A two-dimensional donor in a 135° sector: local-energy bounds

In effective atomic units, H = −½∇² − 2/r acts in the 2D continuum region r < 1.5, 0 < φ < 3π/4, with ψ = 0 at r = 1.5 and ψ = 0 on the flat part of the boundary. The wave function is regular at r = 0. Bound E, the lowest level with the angular factor sin(4φ/3), from both sides. Levels are counted within that sector.

Bounds, including intermediate ones, are rounded outwards (lower ones down, upper ones up). Gaps and shortfalls come from the printed numbers.

Removing the wall at r = 1.5 lowers every level, to the Coulomb level n = 4/3 + 1/2 = 11/6, so E ≥ −2²/(2·(11/6)²) ≥ −0.5951. A share 0.38 of the kinetic energy holds −2/r above its level n = 11/6, −(72/121)/0.38. The other 0.62 sees the empty cavity, whose lowest level exceeds 4.061, so E ≥ 0.62·4.061 − (72/121)/0.38 ≥ 0.9519. The tangent 2/r ≤ (175/288)/r² + 288/175 turns the empty cavity's Bessel order 4/3 into 3/4. That function's first positive zero exceeds 3.491, so E ≥ 3.491²/4.5 − 288/175 ≥ 1.062.

The angular factor is an eigenfunction of the angular Laplacian with eigenvalue −16/9. Put r = 1.5x and write the radial function as r^(4/3) f(x). On 0 < x < 1,
  Hf = [−6x f″ − 22f′ − 36f]/(27x).
The boundary condition is f(1) = 0. If f > 0 inside, E lies between the extremes of the local energy e = Hf/f (Barta). For e to stay finite, f needs f′(0) = −(18/11)f(0) (the cusp) and f″(1) = −(11/3)f′(1).

For f = a₀ + a₁x + a₂x² + a₃x³ that means 18a₀ + 11a₁ = 0, a₀ + a₁ + a₂ + a₃ = 0 and 11a₁ + 28a₂ + 51a₃ = 0, so f = 253 − 414x + 159x² + 2x³ = (1 − x)(253 − 161x − 2x²). Then e = (2000 + 24x)/(2277 − 1449x − 18x²), which is least at x = 0 and greatest at x = 1, so 0.87 ≤ E ≤ 1012/405.

Degree 4 allows:
  f = (1 − x)(77 − 49x − 17x² + 13x³) = 77 − 126x + 32x² + 30x³ − 13x⁴,
  f′ = −126 + 64x + 90x² − 52x³,
  f″ = 64 + 180x − 156x²,
  27x·Hf = 2744x − 4212x² + 1000x³ + 468x⁴,
  e = (2744 − 1468x − 468x²)/(2079 − 1323x − 459x² + 351x³).
Expand both polynomials in x^j(1 − x)^(3 − j):
j | numerator | denominator | ratio
0 | 2744 | 2079 | 1.320
1 | 6764 | 4914 | 1.376
2 | 4828 | 3132 | 1.542
3 | 808 | 648 | 1.247
The denominators are positive, so f has no other zero and e is a weighted mean of the ratios. Rows 3 and 2, rounded outwards, prove 1.246 ≤ E ≤ 1.542. Subdivision sharpens that to 1.246 ≤ E ≤ 1.420, with e least at x = 1.

Degree 7 does better:
  f = (1 − x)(1045 − 665x − 271x² + 223x³ + 22x⁴ − 36x⁵ + 6x⁶) = 1045 − 1710x + 394x² + 494x³ − 201x⁴ − 58x⁵ + 42x⁶ − 6x⁷,
  f′ = −1710 + 788x + 1482x² − 804x³ − 290x⁴ + 252x⁵ − 42x⁶,
  f″ = 788 + 2964x − 2412x² − 1160x³ + 1260x⁴ − 252x⁵,
  27x·Hf = 39496x − 64572x² + 14376x³ + 20576x⁴ − 11016x⁵ + 924x⁶ + 216x⁷,
  e = (39496 − 25076x − 10700x² + 9876x³ − 1140x⁴ − 216x⁵)/(28215 − 17955x − 7317x² + 6021x³ + 594x⁴ − 972x⁵ + 162x⁶).
Expand both polynomials in x^j(1 − x)^(6 − j):
j | numerator | denominator | ratio
0 | 39496 | 28215 | 1.39982
1 | 211900 | 151335 | 1.40020
2 | 456360 | 326133 | 1.39931
3 | 506236 | 361503 | 1.40036
4 | 305968 | 218430 | 1.40076
5 | 95928 | 68526 | 1.39988
6 | 12240 | 8748 | 1.39918
Rows 6 and 4, rounded outwards, prove 1.39917 ≤ E ≤ 1.40076. Subdivision sharpens that to 1.39917 ≤ E ≤ 1.40020, with e least at x = 1.

The next level in the sector is Δ ≈ 7.76 higher. Polynomials fitted to flatten e about a numerical solution's energy, checked exactly, give:
degree | lower | upper | gap/Δ | seconds
5 | 1.391 | 1.411 | 0.0026 | 0.007
7 | 1.40000 | 1.40012 | 1.5e-5 | 0.01
9 | 1.40005982 | 1.40006014 | 4.1e-8 | 0.01

At E ≈ 1.400 the eigenfunction's series begins 1 − 1.64x + 0.377x² + 0.473x³ − 0.196x⁴ − 0.0472x⁵, and f/1045 begins 1 − 1.64x + 0.377x² + 0.473x³ − 0.192x⁴ − 0.0555x⁵. The printed f of degree 7 has ⟨r⟩ ≈ 0.8108, against 0.8108 for the eigenfunction (both uncertified). Its bounds are 1.3e-4 Δ apart, while its mean energy agrees with E to 1e-8 Δ. The comparison bounds fall short of the best upper bound by 0.26 Δ (free atom), 0.058 Δ (shared kinetic energy) and 0.044 Δ (inverse-square tangent).

Local-energy bounds on the same level with ∂ψ/∂r = −σψ at r = 1.5:
σ | lower | upper
0 | −0.7575 | −0.7574
0.7 | −0.2654 | −0.2653
7 | 0.9352 | 0.9353
∞ (ψ = 0) | 1.4000 | 1.4001
The level crosses zero between σ = 0.7 and 7.